Ground state of 27 particles with the Riesz repulsion 1/r² on a prolate spheroid

27 identical classical particles lie on the spheroid ρ² + (z/1.5)² = 1 (ρ is the distance from the z axis). Each of the 351 pairs adds v = 1/r², with r the straight-line distance. Enclose the lowest energy E₀ over all configurations.

Bounds are rounded outwards (lower ones down, upper ones up) after allowing for numerical error, which can move even a round value. Gaps come from the printed bounds.

The tangent in r² at r = 2.16 gives v ≥ 0.42866 − 0.04594r² (rounded outwards). All points lie in a ball of squared radius 2.25, so Σ_pairs r² ≤ 1640.25, and E₀ ≥ 75. A regular 27-gon at ρ = 1 has the distances 0.232, 0.461, 0.684, 0.898, 1.099, 1.286, 1.455, 1.604, 1.732, 1.836, 1.916, 1.97, 1.997. Unrounded, they give v = 18.55, 4.701, 2.137, 1.241, 0.8279, 0.6051, 0.4725, 0.3886, 0.3333, 0.2965, 0.2724, 0.2578, 0.2508, so E₀ ≤ 820.

The best of 600 numerical descents (point group C2v), with its particles grouped by place on the meridian, and with distances and energies from the unrounded positions:
particles | ρ | z | azimuths φ (°) | nearest r | Σv within
2 | 0.32 to 0.42 | 1.36 to 1.42 | 130 310 | 0.73 to 0.75 | 1.78
2 | 0.632 | 1.162 | 32 228 | 0.735 | 0.64
4 | 0.81 to 0.87 | 0.74 to 0.89 | 91 169 281 339 | 0.77 to 0.82 | 4.10
3 | 0.95 to 0.96 | 0.4 to 0.45 | 41 130 219 | 0.77 to 0.8 | 1.39
5 | 1 | 0 | 0 84 176 260 310 | 0.82 to 0.85 | 5.91
3 | 0.95 to 0.96 | −0.45 to −0.4 | 41 130 219 | 0.77 to 0.8 | 1.39
4 | 0.81 to 0.87 | −0.89 to −0.74 | 91 169 281 339 | 0.77 to 0.82 | 4.10
2 | 0.632 | −1.162 | 32 228 | 0.735 | 0.64
2 | 0.32 to 0.42 | −1.42 to −1.36 | 130 310 | 0.73 to 0.75 | 1.78
Pairs between rows add 180.23. The total, verified and rounded up, gives E₀ ≤ 201.96.

Let K(x, x′) = Σ_m K_m(s, s′) cos m(φ − φ′), s being the place on the meridian. If each K_m is a positive semidefinite form in a few functions of s, then Σ_ij K, with i = j included, is a sum of squares. Subtracting it and sharing the one-body terms among the pairs gives E₀ ≥ 351 min [v − 2K(x, x′) + W(x) + W(x′)] with W = −K(x, x)/26. With functions adapted to the trial configuration above, a semidefinite program picks K at sampled positions, and the minimum is then bounded rigorously on small cells that cover all positions. Its dual, the relaxed optimum, is a pair distribution that no configuration need have. The table gives its (uncertified) particle count and mean z in zones cut midway between the rows above. Gaps are relative to 27a|v′(a)| = 90.1, with a = 0.774 the median nearest distance.
functions for m = 0, 1, … | relaxed optimum | lower bound | gap | seconds
5 3 2 | 1.39 at 1.37, 3.34 at 1.26, 1.3 at 0.94, 7.32 at 0.36, 0.35 at 0.02, 7.46 at −0.38, 0.98 at −0.91, 1.95 at −1.22, 2.91 at −1.35 | 165.5 | 40% | 7.6
7 5 4 2 1 | 1.96 at 1.43, 0.44 at 1.14, 6.58 at 0.88, 0.84 at 0.32, 7.08 at 0.01, 1.19 at −0.3, 6.48 at −0.88, 0.51 at −1.15, 1.92 at −1.43 | 188.7 | 15% | 9.6
10 8 6 5 4 2 1 | 2.49 at 1.37, 1.22 at 1.11, 4.89 at 0.79, 2.3 at 0.42, 5.25 at ≈0, 2.25 at −0.42, 4.99 at −0.8, 1.14 at −1.11, 2.47 at −1.37 | 199.79 | 2.4% | 11
13 11 10 9 7 6 5 3 2 1 | 1.97 at 1.38, 1.94 at 1.16, 4.04 at 0.82, 3.76 at 0.38, 3.38 at 0.01, 4.05 at −0.38, 4.04 at −0.83, 1.82 at −1.16, 2 at −1.38 | 201.11 | 0.94% | 17
13 12 12 11 9 8 7 5 4 3 1 | 2.11 at 1.38, 1.96 at 1.13, 3.93 at 0.81, 3.77 at 0.38, 3.35 at 0.01, 3.99 at −0.38, 3.8 at −0.81, 2 at −1.13, 2.09 at −1.38 | 201.14 | 0.91% | 16

A harmonic costs nothing on a thin ring where its own sum vanishes. On the trial's largest row, the unrounded angles give Σ_ij cos m(φ − φ′) = 0.8, 0.33, 0.57, 8.26, 2.55, 4.94, 1.92, 20.32, 0.03, 0.81 for m = 1 to 10. Of the best kernel's gap of 0.82 (with shares from unrounded values), 27% is the trial's Σ_ij K, led by m = 6 (6%), m = 2 (5%), m = 3 (4%) and m = 1 (4%). Passing from sampled positions to whole cells loses 28%, and the rest is pairs above the minimum.

The number n of particles with |z| < 1.5 cos(15π/32) ≈ 0.147 is 5 in the trial and 2.47 in the best kernel's relaxed optimum. Adding up the table's zones by their means would give 3.35, but the cut runs through a zone. Once n is fixed, pairs with two, one or no particles there can have separate minima. For n = 5 a new kernel gives 10 × 0.57359 + 110 × 0.57307 + 231 × 0.57293 ≥ 201.12. One more kernel is made for n = 0 to 4 together and one for n = 6 to 27 together (33 s in all), and each n takes the best bound from any kernel, the earlier ones included:
n | E, at least
0 to 7 | 201.14
8 | 201.15
9 | 201.17
10 | 201.18
11 | 201.20
12 | 201.21
13 | 201.23
14 | 201.25
15 | 201.27
16 | 201.28
17 | 201.30
18 | 201.32
19 | 201.34
20 | 201.36
21 | 201.38
22 | 201.40
23 | 201.42
24 | 201.44
25 | 201.46
26 | 201.48
27 | 201.50
No value of n is ruled out. In all, 201.14 ≤ E₀ ≤ 201.96, a gap of 0.91% against the tangent's 141%.